Raising a lower bound with dressed operators: 9 electrons in 7 orbitals of Cl···CH₃···NHCH₃ with C1 2.19 Å from Cl and 1.88 Å from N

The reacting complex Cl···CH₃···NHCH₃, with C1 2.19 Å from Cl and 1.88 Å from N, in a straight line. Bond lengths in Å: N–C7 1.45. We keep 9 electrons in 7 localized ROHF/6-31G orbitals of the doublet, and freeze the other 34. Filled in the mean field: 1 = σ(N–C7), 2 = σ(C1–Cl), 3 = p(Cl), 4 = p′(Cl). Half filled: 5 = p(N). Empty: 6 = σ*(Cl–C1–N), 7 = σ*(N–C7).

Let a_p and b_p remove an up and a down electron from orbital p, and E_pq = a_p†a_q + b_p†b_q. Then H = Σ h_pq E_pq + ½ Σ (pq|rs) (E_pq E_rs − δ_qr E_ps) is defined by these rounded integrals, with h_pq = h_qp and (pq|rs) = (qp|rs) = (rs|pq). Any others are set to zero. That can drop small repulsion integrals, apart from their mean field, which we add to h. With that and the rounding, this H is only a model of the active space. Energies are in millihartree.
h11 = −2938, h22 = −3082, h33 = −2957, h44 = −2957, h55 = −2463, h66 = −2308, h77 = −1892, h12 = 8, h13 = −1, h14 = 2, h15 = 10, h17 = −231, h25 = −75, h26 = −245, h35 = 2, h45 = 2, h56 = −73, h57 = 12, h67 = 10
(11|11) = 736, (11|22) = 157, (11|33) = 120, (11|44) = 120, (11|55) = 527, (11|66) = 270, (11|77) = 661, (22|22) = 490, (22|33) = 420, (22|44) = 420, (22|55) = 186, (22|66) = 372, (22|77) = 152, (33|33) = 514, (33|44) = 457, (33|55) = 142, (33|66) = 273, (33|77) = 118, (44|44) = 514, (44|55) = 142, (44|66) = 273, (44|77) = 118, (55|55) = 608, (55|66) = 310, (55|77) = 492, (66|66) = 522, (66|77) = 258, (77|77) = 650
(15|15) = 39, (16|16) = 6, (17|17) = 169, (23|23) = 28, (24|24) = 28, (25|25) = 21, (26|26) = 85, (34|34) = 28, (36|36) = 7, (46|46) = 7, (56|56) = 30, (57|57) = 24
(11|16) = 8, (11|17) = 57, (11|25) = −56, (11|26) = −33, (11|56) = −75, (11|57) = −6, (22|16) = −8, (22|17) = 13, (22|25) = 48, (22|26) = 45, (22|56) = 43, (33|17) = 6, (33|25) = 54, (33|26) = 84, (33|56) = 39, (44|17) = 6, (44|25) = 54, (44|26) = 84, (44|56) = 39, (55|15) = −10, (55|16) = 8, (55|17) = 137, (55|25) = −65, (55|26) = −35, (55|56) = −81, (55|67) = 12, (66|15) = 10, (66|16) = −14, (66|17) = 48, (66|25) = −9, (66|26) = −88, (66|56) = 19, (66|57) = 6, (77|16) = 9, (77|17) = 20, (77|25) = −52, (77|26) = −31, (77|56) = −68
(15|16) = −10, (15|57) = 28, (15|67) = −8, (16|57) = −7, (17|25) = −17, (17|26) = −6, (17|56) = −28, (17|67) = 6, (23|35) = 6, (23|36) = 13, (24|45) = 6, (24|46) = 13, (25|26) = 27, (25|56) = 17, (57|67) = −6

E₀ is the lowest energy of this finite-basis H for 9 electrons with total spin 1/2. ⟨H⟩ is linear in the moments γ_pq = ⟨E_pq⟩ and Γ(pq|rs) = ⟨E_pq E_rs⟩ − δ_qr γ_ps, the spin-free one- and two-electron reduced density matrices (RDMs). As H is real, we can take the state to be real, with γ_pq = γ_qp and Γ(pq|rs) = Γ(rs|pq) = Γ(qp|sr). Minimizing ⟨H⟩ over all values of the moments that meet a chosen set of necessary conditions is a semidefinite program, and gives a lower bound (the variational 2-RDM method, or bootstrap).

Our operators are the excitations E_pq, the triplet excitations M_pq = √6 b_p†a_q, the singlet pairs S_pq = b_q a_p + b_p a_q, the triplet pairs T_pq = √6 a_q a_p, the hole pairs S† and T†, and c_p = √2 a_p and c†. The square roots only clear fractions. Averaging a state over all directions of its spin leaves γ and Γ unchanged, so we always do so, for trial states too. Then γ and Γ determine the averages of our operators' products. Normal ordering gives
⟨E_pq†E_rs⟩ = δ_pr γ_qs + Γ(qp|rs)
⟨S_pq†S_rs⟩ = Γ(pr|qs) + Γ(ps|qr)
For holes, add 2δ_pq w_rs + 2δ_rs w_pq − δ_ps w_rq − δ_rq w_ps to each Γ(pq|rs), where w = δ − γ.

The N-representability conditions that we impose are:
- Sum rules, two for the number of electrons and one for the total spin: Σ γ_pp = 9, Σ_r Γ(pq|rr) = 8γ_pq and Σ Γ(pq|qp) = −24.
- Box bounds: 0 ≤ γ_pp ≤ 2, 0 ≤ Γ(pp|qq) ≤ 4, and any other γ is within ±1 and Γ within ±2.
- ⟨A†A⟩ ≥ 0 for each single operator A above.
- The square O†O has ⟨O†O⟩ ≥ 0 for every real combination O of the operators in a chosen basis, so that their moment matrix ⟨A†B⟩ is positive semidefinite. It has a block for each type of operator, and the constant 1 counts as type E. Complete blocks give the P (S, T), Q (S†, T†) and G (E, M) conditions.

This H is small enough to diagonalize, so we do that first. To make a trial state, we take the main kets of the exact lowest state, and optimize and round their amplitudes. This trial state, which we don't normalize, gives an upper bound. In its kets, pq creates the singlet pair a_p†b_q† + a_q†b_p†, pp creates a_p†b_p†, and a lone p creates a_p†.
ψ = 200|11 22 33 44 5⟩ − 18|22 33 44 77 5⟩ − 16|11 33 44 66 5⟩ + 10|11 33 44 56 2⟩ + 8|11 33 44 55 2⟩ + 7|11 33 44 55 6⟩ + 7|22 33 44 57 1⟩ + 3|17 22 33 44 5⟩ + 3|17 22 33 44 6⟩ − 2|17 33 44 55 2⟩ − |33 44 56 77 2⟩ + |33 44 66 77 5⟩
Its energy is U ≈ −15561.457, and its correlation energy, counted from its first ket, is 26. The orbitals hold 1.98, 1.98, 2.00, 2.00, 1.00, 0.02 and 0.02 electrons. By the gap we mean U minus the lower bound, and by a gain or loss a rise or fall of the lower bound. We also solve with complete blocks beforehand, and use that bound and E₀ to judge our progress and decide when to stop.

We start with these operators in the basis:
Complete blocks: M, S, T, T†
The bound is then −15893.

The solver's cost grows with the size of the moment matrix, so here we add dressed operators: fixed combinations of up to 7 terms, each of which takes only one row. To find candidates, we take the matrix that each block would have if it were complete, as 1 − θ times its value at the minimizer plus θ times its value in ψ. We search it for small submatrices with a negative eigenvalue, and round the lowest eigenvectors of the most promising. There are three ways to use each: imposing only its own square, adding it to the basis as one operator, so that it can mix with the others in its block, and adding each of its terms separately. Each way includes the one before. At each step we try each candidate as one operator, and keep the one that gains most. Afterwards we compare the three ways for the winner and a random sample of the others. Choices are made before rounding, and ties or very near ties are broken arbitrarily. Gains, losses and computed bounds follow from the rounded gaps, so a very small gain or loss shows as zero. Moments, matrix entries, weights and other diagnostics are each rounded from unrounded values, so they can disagree in the last digits, or show as zero when small. Numbers are computed in floating point unless they are called proved. Proved bounds are rounded outwards, and the windows between them come from the printed numbers, as do percentages. By the minimizer we mean the optimal moments, taken near their analytic centre if they aren't unique.

The dual solution is a certificate: it writes ⟨H⟩ as the bound plus nonnegative terms, such as weighted squares. A term's slack is its value in ψ, so the slacks add up to the gap and show where the bound, or ψ, falls short. In a tight certificate, an operator's square can therefore have a large weight only if the operator nearly annihilates ψ. A certificate's split into squares isn't unique, so squares that we quote in different places can come from different splits. If a square averages to −v at the minimizer, forcing it up to zero should raise the bound by about kv²/2, where k is its stiffness. A new operator often gains more than that, since it allows other squares too. One extra solve gives the stiffness of every square: 1/k = gᵀ(∇²Φ)⁻¹g, where g is the gradient of that average with respect to the independent moments, and Φ = −μ Σ log det is the interior-point solver's barrier, summed over the blocks and scalar inequalities, at the central path's point with μ = gap/200.

Step 1. The gap is 332. We try 9 candidates, and show 6.
Terms with most slack, taking at most one from each block: the square of M56 − 0.97 M26 + 0.92 M55 + 0.59 M25 + … with weight 19 has 65; the square of S77 + 0.55 S11 + 0.5 S17 + 0.22 S55 + … with weight 73 has 62.
The off-diagonal moments that lower the minimizer's energy most, relative to ψ, are Γ(11|56) = 0.60 (0.01 in ψ; coefficient −150 in ⟨H⟩, counting every term with this moment), γ26 = 0.11 (−0.04 in ψ; coefficient −490 in ⟨H⟩), Γ(55|56) = 0.42 (0.01 in ψ; coefficient −162 in ⟨H⟩) and Γ(17|55) = −0.24 (−0.01 in ψ; coefficient 274 in ⟨H⟩).
The minimizer has Γ(12|67) = −0.52 (0.00 in ψ; coefficient 0 in ⟨H⟩), Γ(12|27) = −0.50 (0.00 in ψ; coefficient 0 in ⟨H⟩), γ11 = 1.56 (1.98 in ψ), γ17 = 0.05, γ77 = 0.45, Γ(12|21) = −1.40, Γ(27|72) = −0.45, Γ(27|76) = 0.05 and Γ(67|76) = −0.45. For O = E21 + 0.8 E67 + 0.7 E27,
⟨O†O⟩ = [γ11 + Γ(12|21)] + 0.64[γ77 + Γ(67|76)] + 0.49[γ77 + Γ(27|72)] + 1.6Γ(12|67) + 1.4[γ17 + Γ(12|27)] + 1.12Γ(27|76) = 0.16 + 0.00 + 0.00 − 0.83 − 0.63 + 0.06 = −1.24, against 0.03 in ψ.
θ | O | ⟨O†O⟩ | in ψ | k | kv²/2 | gain from its square | as one operator | as separate terms
0 | E55 + 0.9 E17 − 0.7 E26 − 0.7 E33 − 0.7 E44 + 0.6 E11 + 0.6 E71 | −3.6 | 0.90 | 10 | 65 | 51 | 51 | 70
0 | E21 + 0.8 E67 + 0.7 E27 | −1.2 | 0.03 | 16 | 12 | 8 | 8 | 12
0.7 | E11 + E77 − 0.8 E22 − 0.8 E66 + 0.5 E55 − 0.4 E33 | −3.4 | 0.02 | 21 | 121 | 98 | 98 | 116
0 | S22† + S33† + S44† + 0.6 S25† + 0.6 S26† | −6.2 | 0.02 | 5.4 | 104 | 35 | 35 | 76
0.7 | S22† + S33† + S44† + 0.7 S26† + 0.6 S25† | −6.4 | 0.02 | 5.7 | 117 | 37 | 37 | 76
0 | S15† + 0.6 S57† | −0.45 | 0.30 | 380 | 38 | 25 | 25 | 29
We keep E11 + E77 − 0.8 E22 − 0.8 E66 + 0.5 E55 − 0.4 E33. The sum E22 + E66 counts the electrons in σ(C1–Cl) and σ*(Cl–C1–N) together, and that number fluctuates much less than its parts: its variance is 0.0034 in ψ, against 0.031 for E66 alone.

Step 2. The gap is 234.4. We try 10 candidates, and show 4.
Slack in each block or other part of the certificate, leaving out any that rounds to zero: single operators 6, E 1, M 132, S 52, T 11, T† 32.
Terms with most slack: the square of M56 + 0.88 M55 − 0.77 M26 + 0.68 M52 + … with weight 22 has 76; the square of T15† − 0.39 T16† − 0.38 T12† − 0.31 T57† + … with weight 71 has 26.
Off the diagonal, the energy is lowered most by Γ(17|55) = −0.47 (−0.01 in ψ; coefficient 274 in ⟨H⟩), Γ(11|56) = 0.45 (0.01 in ψ; coefficient −150 in ⟨H⟩), Γ(55|56) = 0.40 (0.01 in ψ; coefficient −162 in ⟨H⟩) and Γ(17|17) = −0.56 (−0.18 in ψ; coefficient 169 in ⟨H⟩).
The minimizer has Γ(22|22) = 1.30 (1.97 in ψ), γ55 = 1.33 (1.00 in ψ), Γ(25|25) = −0.26 (0.00 in ψ; coefficient 21 in ⟨H⟩), γ22 = 1.65, γ66 = 0.59, Γ(26|26) = −0.31, Γ(55|55) = 0.67, Γ(56|56) = −0.19 and Γ(66|66) = 0.32. For O = S22† + 0.9 S55† + 0.3 S66†,
⟨O†O⟩ = [4 − 4γ22 + 2Γ(22|22)] + 0.81[4 − 4γ55 + 2Γ(55|55)] + 0.09[4 − 4γ66 + 2Γ(66|66)] + 3.6Γ(25|25) + 1.2Γ(26|26) + 1.08Γ(56|56) = 0.00 + 0.02 + 0.21 − 0.94 − 0.37 − 0.21 = −1.29, against 0.20 in ψ.
θ | O | ⟨O†O⟩ | in ψ | k | kv²/2 | gain from its square | as one operator | as separate terms
0 | E17 + E55 − 0.8 E26 − 0.7 E44 + 0.5 E71 − 0.4 E62 | −2.9 | 0.68 | 8.8 | 37 | 29.0 | 67.6 | 88.6
0 | S44† + 0.9 S22† + 0.9 S33† + 0.6 S25† + 0.6 S26† | −5.3 | 0.02 | 10 | 140 | 36.7 | 36.7 | 55.4
0 | S22† + S44† + 0.9 S33† | −3.3 | 0.03 | 8.7 | 47 | 25.5 | 25.5 | 30.1
0 | S22† + 0.9 S55† + 0.3 S66† | −1.3 | 0.20 | 51 | 43 | 26.1 | 26.1 | 28.1
We keep E17 + E55 − 0.8 E26 − 0.7 E44 + 0.5 E71 − 0.4 E62. To see why E55 and E44 go together, note that E55|11 22 33 44 5⟩ = 0.5 E44|11 22 33 44 5⟩. So this ket of ψ is annihilated by E55 − 0.5 E44. Its square averages to 0.003 in ψ, against 1.0 for E55 alone.

Step 3. The gap is 166.8. We try 9 candidates, and show 5.
Slack by part: single operators 5, E 16, M 95, S 35, T 7, T† 9.
Off the diagonal, the energy is lowered most by Γ(11|56) = 0.52 (0.01 in ψ; coefficient −150 in ⟨H⟩), Γ(17|55) = −0.25 (−0.01 in ψ; coefficient 274 in ⟨H⟩) and Γ(55|56) = 0.38 (0.01 in ψ; coefficient −162 in ⟨H⟩).
The minimizer has Γ(22|22) = 1.30 (1.97 in ψ), Γ(23|23) = −0.31 (0.00 in ψ; coefficient 28 in ⟨H⟩), Γ(33|33) = 1.39 (2.00 in ψ), γ22 = 1.65 and γ33 = 1.69. For O = S22† + S33†,
⟨O†O⟩ = [4 − 4γ22 + 2Γ(22|22)] + [4 − 4γ33 + 2Γ(33|33)] + 4Γ(23|23) = 0.00 + 0.02 − 1.24 = −1.22, against 0.03 in ψ.
θ | O | ⟨O†O⟩ | in ψ | k | kv²/2 | gain from its square | as one operator | as separate terms
0 | E17 + E55 − 0.9 E33 − 0.8 E25 − 0.7 E52 + 0.4 E71 | −2.7 | 1.3 | 8.1 | 30 | 21.3 | 31.9 | 74.0
0 | E55 + 0.9 E17 − 0.9 E33 − 0.8 E25 − 0.7 E52 | −2.1 | 1.1 | 13 | 29 | 20.0 | 38.5 | 59.7
0.7 | E55 + 0.9 E17 − 0.7 E25 − 0.6 E33 − 0.5 E56 − 0.3 E52 + 0.2 E71 | −1.8 | 0.13 | 26 | 42 | 34.4 | 51.2 | 118.5
0 | S22† + S33† + 0.9 S44† + 0.7 S25† | −4.3 | 0.04 | 9.2 | 85 | 28.7 | 28.7 | 33.3
0 | S22† + S33† | −1.2 | 0.03 | 37 | 27 | 11.0 | 11.0 | 11.0
We keep E55 + 0.9 E17 − 0.7 E25 − 0.6 E33 − 0.5 E56 − 0.3 E52 + 0.2 E71. Note that E17|22 33 44 77 5⟩ = E71|11 22 33 44 5⟩. These kets have amplitudes −18 and 200 in ψ, so they cancel in E17 + 0.09 E71. Its square averages to 0.0014 in ψ, against 0.017 for E17 alone.

Step 4. The gap is 115.6. We try 10 candidates, and show 6.
Terms with most slack: the square of M56 + 0.68 M55 − 0.62 M26 + 0.62 M66 + … with weight 20 has 35; the square of E55 + 0.79 E17 − 0.42 E33 − 0.34 E25 + … with weight 90 has 14.
Off the diagonal, the energy is lowered most by Γ(11|56) = 0.50 (0.01 in ψ; coefficient −150 in ⟨H⟩), Γ(55|56) = 0.37 (0.01 in ψ; coefficient −162 in ⟨H⟩), Γ(17|17) = −0.44 (−0.18 in ψ; coefficient 169 in ⟨H⟩) and γ26 = 0.03 (−0.04 in ψ; coefficient −490 in ⟨H⟩).
The minimizer has Γ(11|11) = 1.75 (1.98 in ψ), Γ(17|17) = −0.44 (−0.18 in ψ; coefficient 169 in ⟨H⟩), γ11 = 1.873, γ77 = 0.13 and Γ(77|77) = 0.11. For O = S11† + 0.2 S77†,
⟨O†O⟩ = [4 − 4γ11 + 2Γ(11|11)] + 0.04[4 − 4γ77 + 2Γ(77|77)] + 0.8Γ(17|17) = 0.01 + 0.15 − 0.35 = −0.19, against 0.048 in ψ.
θ | O | ⟨O†O⟩ | in ψ | k | kv²/2 | gain from its square | as one operator | as separate terms
0 | E26 + 0.7 E44 − 0.5 E55 + 0.5 E56 − 0.4 E11 + 0.4 E52 + 0.3 E62 | −1.0 | 0.21 | 75 | 38 | 31.1 | 48.8 | 81.7
0.7 | E26 + 0.7 E44 − 0.5 E55 + 0.5 E56 − 0.4 E11 + 0.2 E52 + 0.1 E62 | −0.81 | 0.027 | 94 | 31 | 29.3 | 57.1 | 81.7
0.7 | E26 − 0.5 E11 + 0.5 E44 + 0.1 E62 | −0.30 | 0.012 | 200 | 9.0 | 8.1 | 46.3 | 66.7
0.7 | S22† + S33† + S44† | −2.7 | 0.03 | 11 | 40 | 18.4 | 18.4 | 21.1
0 | S11† + 0.2 S77† | −0.19 | 0.048 | 1200 | 22 | 15.6 | 15.6 | 15.6
0 | S22† + S44† | −1.0 | 0.03 | 36 | 18 | 8.5 | 8.5 | 8.5
We keep E26 + 0.7 E44 − 0.5 E55 + 0.5 E56 − 0.4 E11 + 0.2 E52 + 0.1 E62. Note that E11|11 22 33 44 5⟩ = E44|11 22 33 44 5⟩. So this ket of ψ is annihilated by E11 − E44. Its square averages to 0.034 in ψ, against 4.0 for E11 alone.

Step 5. The gap is 58.5. We try 11 candidates, and show 5.
Slack by part: single operators 5, E 11, M 21, S 13, T 3, T† 6.
Terms with most slack: the square of E55 + 0.6 E17 − 0.51 E56 − 0.48 E33 + … with weight 114 has 10; the square of M15 − 0.61 M67 + 0.44 M12 − 0.41 M77 + … with weight 20 has 7; the square of S77 + 0.24 S66 + 0.21 S11 − 0.21 S26 + … with weight 94 has 6.
Off the diagonal, the energy is lowered most by Γ(25|44) = −0.49 (−0.08 in ψ; coefficient 108 in ⟨H⟩), Γ(25|33) = −0.46 (−0.08 in ψ; coefficient 108 in ⟨H⟩) and Γ(17|17) = −0.35 (−0.18 in ψ; coefficient 169 in ⟨H⟩).
The minimizer has Γ(22|22) = 1.696 (1.97 in ψ), γ22 = 1.848, γ66 = 0.17, Γ(26|26) = −0.31 and Γ(66|66) = 0.13. For O = S22† + 0.2 S66†,
⟨O†O⟩ = [4 − 4γ22 + 2Γ(22|22)] + 0.04[4 − 4γ66 + 2Γ(66|66)] + 0.8Γ(26|26) = 0.000 + 0.143 − 0.248 = −0.105, against 0.062 in ψ.
θ | O | ⟨O†O⟩ | in ψ | k | kv²/2 | gain from its square | as one operator | as separate terms
0.7 | E17 + 0.5 E26 − 0.1 E65 + 0.1 E71 | −0.11 | 0.009 | 480 | 2.9 | 3.9 | 9.0 | 11.7
0 | S22† + S44† | −0.39 | 0.030 | 60 | 4.6 | 3.3 | 3.3 | 3.3
0 | S22† + S44† + 0.9 S33† + 0.9 S55† + 0.2 S66† | −2.5 | 0.06 | 1.4 | 4.4 | 3.3 | 3.3 | 12.8
0 | S33† + S44† + 0.9 S55† | −1.3 | <0.01 | 1.4 | 1.2 | 0.8 | 0.8 | 2.5
0 | S22† + 0.2 S66† | −0.11 | 0.062 | 510 | 3.1 | 2.8 | 2.8 | 4.5
We keep E17 + 0.5 E26 − 0.1 E65 + 0.1 E71. Since E26 takes an electron from the nearly empty σ*(Cl–C1–N), it nearly annihilates ψ, and its square averages to only 0.016 there.

Step 6. The gap is 49.5. We try 12 candidates, and show 5.
The minimizer has Γ(22|22) = 1.69 (1.97 in ψ) and Γ(24|24) = −0.08 (0.00 in ψ; coefficient 28 in ⟨H⟩). For A = S22† and B = S44†,
⟨A†A⟩ = 4 − 4γ22 + 2Γ(22|22) = 0
⟨A†B⟩ = 2Γ(24|24) = −0.17, ⟨B†B⟩ = 4 − 4γ44 + 2Γ(44|44) = 0
So O = A + B has ⟨O†O⟩ = −0.34, against 0.030 in ψ.
θ | O | ⟨O†O⟩ | in ψ | k | kv²/2 | gain from its square | as one operator | as separate terms
0 | E25 + 0.9 E15 − 0.6 E55 + 0.5 E22 | −0.25 | 0.15 | 18 | 0.6 | 0.9 | 3.9 | 14.8
0 | S22† + S44† | −0.34 | 0.030 | 69 | 4.0 | 2.6 | 2.6 | 2.6
0 | S22† + S33† + 0.9 S55† | −1.2 | 0.03 | 2.2 | 1.6 | 1.5 | 1.5 | 5.0
0.7 | S33† + 0.9 S22† + 0.9 S55† | −1.1 | 0.03 | 2.3 | 1.4 | 1.3 | 1.3 | 5.0
0 | S11† + 0.1 S77† | −0.080 | 0.0005 | 4000 | 13 | 5.1 | 5.1 | 5.6
We keep S11† + 0.1 S77†. Note that S11†|22 33 44 77 5⟩ = S77†|11 22 33 44 5⟩. These kets have amplitudes −18 and 200 in ψ, so they cancel in S11† + 0.09 S77†. Its square averages to 0.00011 in ψ, against 0.032 for S11† alone.

Step 7. The gap is 44.4. We try 12 candidates, and show 6.
The minimizer has Γ(22|22) = 1.72 (1.97 in ψ), Γ(25|25) = −0.13 (0.00 in ψ; coefficient 21 in ⟨H⟩), Γ(35|35) = −0.13 (0.00 in ψ; coefficient 0 in ⟨H⟩), γ22 = 1.86, γ33 = 1.95, γ55 = 1.09, Γ(23|23) = −0.07, Γ(33|33) = 1.91 and Γ(55|55) = 0.28. For O = S22† + S33† + 0.9 S55†,
⟨O†O⟩ = [4 − 4γ22 + 2Γ(22|22)] + [4 − 4γ33 + 2Γ(33|33)] + 0.81[4 − 4γ55 + 2Γ(55|55)] + 4Γ(23|23) + 3.6Γ(25|25) + 3.6Γ(35|35) = 0.00 + 0.02 + 0.16 − 0.28 − 0.47 − 0.47 = −1.04, against 0.03 in ψ.
θ | O | ⟨O†O⟩ | in ψ | k | kv²/2 | gain from its square | as one operator | as separate terms
0 | E25 + 0.4 E22 − 0.4 E55 | −0.094 | 0.14 | 130 | 0.6 | 0.7 | 7.5 | 10.6
0.7 | E25 + 0.7 E15 − 0.6 E55 + 0.4 E44 | −0.19 | 0.042 | 36 | 0.6 | 1.2 | 3.0 | 10.9
0 | S22† + S44† | −0.30 | 0.030 | 72 | 3.2 | 2.4 | 2.4 | 2.4
0 | S22† + S33† + 0.9 S55† | −1.0 | 0.03 | 2.2 | 1.1 | 1.1 | 3.1 | 8.3
0.7 | S22† + 0.9 S55† + 0.8 S33† + 0.8 S44† + 0.1 S66† | −1.8 | 0.01 | 2.0 | 3.2 | 3.0 | 4.6 | 17.1
0.7 | S33† + 0.9 S22† + 0.9 S55† | −1.0 | 0.03 | 2.3 | 1.2 | 1.0 | 3.0 | 8.3
We keep E25 + 0.4 E22 − 0.4 E55. Note that E55|11 22 33 44 5⟩ = 0.5 E22|11 22 33 44 5⟩. So this ket of ψ is annihilated by E55 − 0.5 E22. Its square averages to 0.017 in ψ, against 1.0 for E55 alone.

Step 8. The gap is 36.9. We try 12 candidates, and show 5.
Slack by part: single operators 1.7, E 9.3, M 13.0, S 7.1, T 2.4, T† 3.4.
Terms with most slack: the square of E55 + 0.77 E17 + 0.71 E11 − 0.52 E44 + … with weight 103 has 8; the square of M15 + 0.4 M27 − 0.26 M77 + 0.22 M26 + … with weight 24 has 4.2; the square of S77 + 0.69 S17 + 0.58 S66 − 0.55 S26 + … with weight 28 has 2.9.
Off the diagonal, the energy is lowered most by Γ(25|33) = −0.41 (−0.08 in ψ; coefficient 108 in ⟨H⟩), Γ(11|56) = 0.24 (0.01 in ψ; coefficient −150 in ⟨H⟩) and Γ(25|44) = −0.37 (−0.08 in ψ; coefficient 108 in ⟨H⟩).
The minimizer has Γ(22|22) = 1.75 (1.97 in ψ), Γ(23|23) = −0.084 (0.00 in ψ; coefficient 28 in ⟨H⟩), Γ(33|33) = 1.86 (2.00 in ψ), γ22 = 1.875, γ33 = 1.93, γ66 = 0.14, Γ(26|26) = −0.29, Γ(36|36) = −0.09 and Γ(66|66) = 0.10. For O = S22† + 0.8 S33† + 0.2 S66†,
⟨O†O⟩ = [4 − 4γ22 + 2Γ(22|22)] + 0.64[4 − 4γ33 + 2Γ(33|33)] + 0.04[4 − 4γ66 + 2Γ(66|66)] + 3.2Γ(23|23) + 0.8Γ(26|26) + 0.64Γ(36|36) = 0.00 + 0.00 + 0.15 − 0.27 − 0.23 − 0.06 = −0.41, against 0.062 in ψ.
θ | O | ⟨O†O⟩ | in ψ | k | kv²/2 | gain from its square | as one operator | as separate terms
0 | S22† + S33† | −0.33 | 0.030 | 76 | 4.1 | 3.1 | 3.1 | 3.1
0 | S22† + 0.2 S66† | −0.087 | 0.062 | 600 | 2.3 | 2.0 | 2.0 | 2.8
0 | S22† + S33† + 0.9 S55† + 0.8 S44† + 0.5 S11† + 0.2 S66† | −1.8 | 0.07 | 1.5 | 2.4 | 2.6 | 3.5 | 12.2
0.7 | S33† + 0.7 S22† + 0.6 S55† | −0.51 | 0.015 | 7.6 | 1.0 | 1.0 | 2.2 | 7.6
0 | S22† + 0.8 S33† + 0.2 S66† | −0.41 | 0.062 | 69 | 5.8 | 4.4 | 4.4 | 5.8
We keep S22† + 0.8 S33† + 0.2 S66†. Since S33† puts an electron into the nearly full p(Cl), it nearly annihilates ψ, and its square averages to about 0 there.

Step 9. The gap is 32.5. We try 11 candidates, and show 6.
The minimizer has Γ(22|22) = 1.833 (1.97 in ψ), γ22 = 1.916, γ66 = 0.10, Γ(26|26) = −0.23 and Γ(66|66) = 0.07. For O = S22† + 0.1 S66†,
⟨O†O⟩ = [4 − 4γ22 + 2Γ(22|22)] + 0.01[4 − 4γ66 + 2Γ(66|66)] + 0.4Γ(26|26) = 0.002 + 0.037 − 0.092 = −0.053, against 0.0065 in ψ.
θ | O | ⟨O†O⟩ | in ψ | k | kv²/2 | gain from its square | as one operator | as separate terms
0 | E15 + E26 − 0.5 E16 − 0.5 E55 + 0.3 E33 + 0.3 E51 + 0.2 E62 | −0.22 | 0.13 | 18 | 0.4 | 0.5 | 1.2 | 6.8
0 | E26 + 0.5 E21 + 0.1 E62 | −0.052 | 0.010 | 170 | 0.2 | 0.4 | 1.4 | 2.6
0.7 | E26 + 0.4 E15 + 0.4 E21 − 0.3 E55 + 0.2 E33 + 0.1 E62 | −0.084 | 0.0093 | 130 | 0.5 | 0.7 | 1.8 | 5.2
0 | S55† + 0.8 S44† + 0.7 S11† + 0.7 S33† + 0.4 S22† | −1.0 | 0.02 | 1.8 | 0.9 | 0.8 | 3.5 | 7.8
0 | S11† + 0.9 S55† | −0.35 | 0.033 | 56 | 3.4 | 2.3 | 4.1 | 4.6
0 | S22† + 0.1 S66† | −0.053 | 0.0065 | 1400 | 2.0 | 1.0 | 1.3 | 1.4
We keep S11† + 0.9 S55†.

Step 10. The gap is 28.39. We try 10 candidates, and show 6.
The minimizer has Γ(33|33) = 1.898 (2.00 in ψ), Γ(34|34) = −0.039 (0.00 in ψ; coefficient 28 in ⟨H⟩), Γ(44|44) = 1.940 (2.00 in ψ), γ33 = 1.949 and γ44 = 1.970. For O = S33† + S44†,
⟨O†O⟩ = [4 − 4γ33 + 2Γ(33|33)] + [4 − 4γ44 + 2Γ(44|44)] + 4Γ(34|34) = 0.000 + 0.000 − 0.156 = −0.156, against 0 in ψ.
θ | O | ⟨O†O⟩ | in ψ | k | kv²/2 | gain from its square | as one operator | as separate terms
0.7 | E15 − E16 − 0.9 E55 + 0.6 E56 + 0.5 E22 + 0.2 E66 | −0.15 | 0.022 | 24 | 0.27 | 0.38 | 0.87 | 11.80
0 | S22† + S44† | −0.17 | 0.030 | 72 | 1.0 | 1.14 | 2.84 | 3.01
0 | S22† + 0.1 S66† | −0.056 | 0.0065 | 1400 | 2.2 | 0.98 | 1.26 | 1.45
0 | S44† + 0.7 S55† | −0.19 | 0.001 | 4.4 | 0.08 | 0.08 | 1.91 | 2.35
0.7 | S44† + 0.8 S55† + 0.7 S22† − 0.5 S15† + 0.1 S66† | −0.53 | 0.014 | 3.0 | 0.42 | 0.43 | 2.05 | 4.26
0 | S33† + S44† | −0.16 | 0 | 88 | 1.1 | 0.96 | 1.45 | 2.27
We keep S22† + S44†.

Step 11. The gap is 25.55. We try 8 candidates, and show 6.
The minimizer has Γ(25|33) = −0.35 (−0.08 in ψ; coefficient 108 in ⟨H⟩) and Γ(22|33) = 3.76 (3.96 in ψ). For A = S23† and B = S35†,
⟨A†A⟩ = 2 − γ22 − γ33 + Γ(22|33) + Γ(23|32) = 0
⟨A†B⟩ = −γ25 + Γ(23|35) + Γ(25|33) = −0.09, ⟨B†B⟩ = 2 − γ33 − γ55 + Γ(33|55) + Γ(35|53) = 0
So O = A + B has ⟨O†O⟩ = −0.18, against 0 in ψ.
θ | O | ⟨O†O⟩ | in ψ | k | kv²/2 | gain from its square | as one operator | as separate terms
0 | E26 + 0.5 E21 − 0.4 E25 + 0.1 E62 | −0.053 | 0.011 | 140 | 0.20 | 0.37 | 1.20 | 3.43
0.7 | E26 + 0.4 E21 − 0.3 E25 + 0.1 E62 | −0.045 | 0.0084 | 230 | 0.23 | 0.45 | 1.49 | 3.43
0 | E17 + 0.4 E11 − 0.4 E33 + 0.4 E66 − 0.2 E65 + 0.1 E71 | −0.080 | 0.039 | 340 | 1.1 | 1.56 | 5.18 | 7.93
0.7 | E26 − 0.8 E17 − 0.4 E11 + 0.4 E33 − 0.3 E66 + 0.1 E62 − 0.1 E71 | −0.12 | 0.015 | 180 | 1.3 | 2.04 | 4.06 | 8.44
0 | S23† + S35† | −0.18 | 0 | 87 | 1.4 | 2.07 | 2.07 | 2.46
0 | S23† + 0.7 S36† | −0.048 | 0 | 560 | 0.65 | 1.48 | 1.51 | 2.09
We keep E17 + 0.4 E11 − 0.4 E33 + 0.4 E66 − 0.2 E65 + 0.1 E71.

Step 12. The gap is 20.37. We try 10 candidates, and show 6.
The minimizer has γ25 = −0.13 (−0.04 in ψ; coefficient −150 in ⟨H⟩) and γ55 = 1.04 (1.00 in ψ). For A = S25† and B = S55†,
⟨A†A⟩ = 2 − γ22 − γ55 + Γ(22|55) + Γ(25|52) = 0.01
⟨A†B⟩ = −2γ25 + 2Γ(25|55) = 0.10, ⟨B†B⟩ = 4 − 4γ55 + 2Γ(55|55) = 0
So O = A − B has ⟨O†O⟩ = −0.19, against 0.010 in ψ.
θ | O | ⟨O†O⟩ | in ψ | k | kv²/2 | gain from its square | as one operator | as separate terms
0 | E25 − 0.7 E55 + 0.4 E11 | −0.058 | 0.020 | 230 | 0.39 | 0.49 | 2.18 | 3.15
0.7 | E55 − 0.7 E25 − 0.7 E26 − 0.54 E44 + 0.5 E16 − 0.4 E56 − 0.1 E62 | −0.11 | 0.009 | 130 | 0.79 | 1.39 | 2.77 | 8.60
0.7 | E55 − 0.9 E25 − 0.53 E44 − 0.5 E56 | −0.079 | 0.011 | 190 | 0.59 | 0.84 | 2.91 | 6.40
0 | S25† − S55† | −0.19 | 0.010 | 76 | 1.4 | 1.50 | 1.68 | 1.83
0.7 | S55† − 0.9 S25† | −0.17 | 0.009 | 94 | 1.4 | 1.50 | 1.70 | 1.83
0 | S24† + S45† | −0.082 | 0 | 91 | 0.31 | 0.61 | 0.62 | 0.63
We keep E55 − 0.9 E25 − 0.53 E44 − 0.5 E56.

Step 13. The gap is 17.46. We try 11 candidates, and show 5.
Slack by part: single operators 0.3, E 4.7, M 7.0, S 2.7, S† 0.3, T 1.5, T† 1.0.
Terms with most slack: the square of E11 + 0.98 E55 + 0.83 E17 + 0.59 E77 + … with weight 106 has 3.8; the square of M17 − 0.36 M16 + 0.32 M11 + 0.29 M56 + … with weight 45 has 1.8; the square of S57 − 0.36 S67 − 0.27 S16 + 0.25 S17 + … with weight 61 has 1.3.
The minimizer has Γ(15|51) = −1.05 (−0.99 in ψ; coefficient 39 in ⟨H⟩). For A = E15, B = E55, C = E22 and D = E75,
⟨A†A⟩ = γ55 + Γ(15|51) = 0
⟨A†B⟩ = Γ(15|55) = 0.026, ⟨B†B⟩ = γ55 + Γ(55|55) = 1.15
⟨A†C⟩ = Γ(15|22) = −0.020, ⟨B†C⟩ = Γ(22|55) = 2.03, ⟨C†C⟩ = γ22 + Γ(22|22) = 3.87
⟨A†D⟩ = Γ(15|57) = −0.12, ⟨B†D⟩ = Γ(55|57) = −0.01, ⟨C†D⟩ = Γ(22|57) = 0.00, ⟨D†D⟩ = γ55 + Γ(57|75) = 1.05
So O = A − 0.3B + 0.16C + 0.1D has ⟨O†O⟩ = −0.027, against 0.012 in ψ.
θ | O | ⟨O†O⟩ | in ψ | k | kv²/2 | gain from its square | as one operator | as separate terms
0 | E15 − 0.3 E55 + 0.16 E22 + 0.1 E75 | −0.027 | 0.012 | 590 | 0.22 | 0.46 | 0.55 | 2.14
0.7 | E55 + 0.9 E16 − 0.7 E15 − 0.7 E56 − 0.5 E22 − 0.5 E35 − 0.4 E66 | −0.12 | 0.007 | 19 | 0.14 | 0.27 | 0.38 | 5.62
0 | S33† − S55† | −0.27 | 0.002 | 4.7 | 0.17 | 0.19 | 0.42 | 0.77
0 | S55† + 0.9 S22† | −0.19 | 0.026 | 13 | 0.23 | 0.28 | 0.33 | 0.76
0 | S11† − 0.2 S56† + 0.1 S77† | −0.039 | 0.040 | 400 | 0.30 | 0.36 | 1.23 | 1.46
We keep S11† − 0.2 S56† + 0.1 S77†.

With 13 dressed operators, the bound is −15577.69 and the gap is 16.23. We stop here to keep the program small. The operators' squares alone would leave a gap of 87.3, and their separate terms (23 operators) would leave 8.00.
For comparison, a greedy search with up to 13 plain operators picks these, with the gap after each: E11, E22, E66 and E77 → 247.3; the constant → 212.7; E17 and E55 → 141.1; E26 → 105.6; E25 → 71.2; E56 → 43.6; E71 → 26.39; E52 and E65 → 17.15.

Completing every block, which gives all of P, Q and G, would leave a gap of 4.39. Adding the T1 and T2 conditions as well, ⟨O†O + OO†⟩ ≥ 0 for every cubic O, would leave 0.710.

The sum-of-squares certificate for the conditions that we chose, rounded to rational numbers and verified in exact arithmetic, proves E₀ ≥ −15577.69. These are some of its main squares:
weight | operator | slack
115 | S26 − 0.51 S66 − 0.2 S56 − 0.05 S57 + … | 0.3
111 | M17 + 0.23 M11 − 0.11 M71 − 0.08 M55 + … | 1.3
85 | M26 − 0.12 M25 − 0.11 M33 − 0.1 M62 + … | 0.9
81 | S77 + 0.12 S11 + 0.09 S55 + 0.08 S66 + … | 0.3
57 | S57 − 0.38 S67 − 0.24 S16 + 0.17 S15 + … | 1.2
21 | S22† − 0.68 S11† + 0.47 S33† + 0.42 S44† + … | 0.2

With the trial state, we have proved −15577.69 ≤ E₀ ≤ −15561.45, a window of 16.24, or 62% of ψ's correlation energy. Our earlier diagonalization gave E₀ ≈ −15562.00, so the lower bound is off by 15.69 and the upper by 0.55.